Free energy of the two-species Widom–Rowlinson gas on the stacked checkerboard lattice

The infinite stacked checkerboard lattice has sites A and B in each cell (x,y,z). The bonds are A–A(1,0,0), A–A(0,0,1), A–B, A–B(1,0,0), A–B(0,−1,0), A–B(1,−1,0), B–B(0,1,0), B–B(0,0,1) and their translates, where a bare letter means cell 0. Each site is empty (0, with n = 0) or holds a particle a or b (n = 1). cᵢⱼ is 1 for two particles of different species and otherwise 0. The Boltzmann weight has a factor (1 − cᵢⱼ) for each bond and (1/5)^nᵢ for each site. Z sums these weights on a box of N sites with free boundaries. Bound p = lim (ln Z)/N, which is −βf per site.

Bounds are rounded outwards (lower ones down, upper ones up). Gaps and percentages come from the printed numbers, unless stated otherwise.

Give the states 0, a, b independent probabilities (5/6, 1/6, 0) on every site, which breaks no exclusion. By Gibbs–Bogoliubov, p is at least any state's entropy plus its mean log weight, here 0.4506 + (1/6) ln(1/5), so p ≥ 0.1823.

Order the sites by z, then y, then x, then letter, and write the weight as a product of one factor W per site, which depends on that site and on a few earlier ones, its shield. Summing over the last site turns its W into a number R(shield), and so on backwards, so each site multiplies Z by between min R and max R. Moving a positive factor from some sites in one W to their translates in another leaves p unchanged, and can make R more even. Each site is numbered 0, and its shield 1, 2, … is the first k of its list.
A: A(−1,0,0), B(1,−1,0), B(0,−1,0), A(0,0,−1), B(2,−1,0), B(1,0,−1), A(1,0,−1), B(0,0,−1), A(0,1,−1), B(−1,0,0)
B: A, A(−1,0,0), B(0,−1,0), B(0,0,−1), B(−1,0,0), B(0,1,−1), A(0,1,−1), A(−1,1,−1), B(1,−1,0), B(−2,0,0)
Shield states are listed up to permuting the species. States that break an exclusion within the shield cannot occur, and are left out.

With nothing moved, only the sites that interact with site 0 matter.
A: With the exclusion already obeyed on 1–3, W = (1 − c₀₁)(1 − c₀₂)(1 − c₀₃)(1 − c₀₄) · (1/5)^n₀, so R(0000) = 1 + 2×1/5 = 7/5, R(000a) = R(00a0) = R(00aa) = R(0a00) = R(0a0a) = R(0aa0) = R(0aaa) = R(a000) = R(a00a) = R(a0a0) = R(a0aa) = R(aa00) = R(aa0a) = R(aaa0) = R(aaaa) = 1 + 1/5 = 6/5, and otherwise R = 1.
B: With the exclusion already obeyed on 1–2, 1–3 and 2–3, W = (1 − c₀₁)(1 − c₀₂)(1 − c₀₃)(1 − c₀₄) · (1/5)^n₀, so R(0000) = 1 + 2×1/5 = 7/5, R(00ab) = R(0a0b) = R(0aab) = R(a00b) = R(a0ab) = R(aa0b) = R(aaab) = 1, and otherwise R = 6/5.
Hence 1 × 1 ≤ e^(2p) ≤ 7/5 × 7/5, and 0.000 ≤ p ≤ 0.337.

At k = 4, move factors from 1 of A to 0 of A; 4 of A to 0 of A; 3 of A to 0 of B; 4 of B to 0 of B and 1,3 of A to 0,2 of A.
A: With the exclusion already obeyed on 1–3, W = (1 − c₀₁)(1 − c₀₂)(1 − c₀₃)(1 − c₀₄) · (1/5)^n₀ · (12/13)^(2n₀ − n₀n₂ − n₁ + n₁n₃ − n₃ − n₄). The 32 sums run from R(0a0b) = 13/12 to R(0aaa) = 169/144 + 13/60 = 1001/720.
B: With the exclusion already obeyed on 1–2, 1–3 and 2–3, W = (1 − c₀₁)(1 − c₀₂)(1 − c₀₃)(1 − c₀₄) · (1/5)^n₀ · (12/13)^n₀ · (6/7)^(n₀ − n₄), so R(0000) = 1 + 2×72/455 = 599/455, R(00a0) = R(0a00) = R(0aa0) = R(a000) = R(a0a0) = R(aa00) = R(aaa0) = 1 + 72/455 = 527/455, R(00ab) = R(0a0b) = R(0aab) = R(a00b) = R(a0ab) = R(aa0b) = R(aaab) = 7/6, and otherwise R = 527/390.
Hence 13/12 × 527/455 ≤ e^(2p) ≤ 1001/720 × 527/390, and 0.113 ≤ p ≤ 0.316.

Next, arbitrary moved factors are optimized for each side separately, the lower one by a local search. The upper bound is then the Markov entropy decomposition, which replaces the entropy per site by that of a site given its shield. Gaps are relative to Δ ≈ 0.237, the midpoint of the best bounds.
k | shield states | p ≥ | p ≤ | gap/Δ | time
4 | 55 | 0.227 | 0.266 | 16% | 0.3 s
5 | 151 | 0.229 | 0.257 | 12% | 0.3 s
6 | 351 | 0.229 | 0.257 | 12% | 0.5 s
7 | 751 | 0.230 | 0.257 | 11% | 1 s
8 | 1,740 | 0.230 | 0.244 | 5.9% | 3 s
9 | 3,837 | 0.230 | 0.244 | 5.9% | 9 s
10 | 10,123 | 0.230 | 0.244 | 5.9% | 10 s

Adding B(0,0,−1) for A and A(−1,1,−1) for B at k = 8 divides the gap by 1.9, while adding B(1,0,−1) for A and B(0,1,−1) for B at k = 6 doesn't change it to the digits shown. The Bethe approximation, 0.2376, is not excluded by the bounds. At k = 6, the upper bound is 0.337 with nothing moved, 0.299 with one-site factors, 0.258 with pairs and 0.257 with triples, as with all factors. Leaving one site that doesn't interact with site 0 out of a k = 6 shield raises the unrounded upper bound by these shares of Δ: for A, B(2,−1,0) 3.5%, B(1,0,−1) under 0.001%; for B, B(−1,0,0) 3.5%, B(0,1,−1) under 0.001%.

The local distribution that attains the k = 10 upper bound has, uncertified, ⟨nᵢ⟩ = 0.174, against 0.167 in the product state. With the weight (1/5)^(nᵢ) changed to w^(nᵢ), w = 3/20 gives p ≤ 0.198 and w = 4/15 gives p ≤ 0.298. As p is convex in ln w, with slope ⟨nᵢ⟩, chords to p ≥ 0.230 prove 0.11 ≤ ⟨nᵢ⟩ ≤ 0.24, averaged over sites. For the entropy s = p − ⟨nᵢ⟩ ln(1/5) that means 0.40 ≤ s ≤ 0.64, out of ln 3 = 1.099.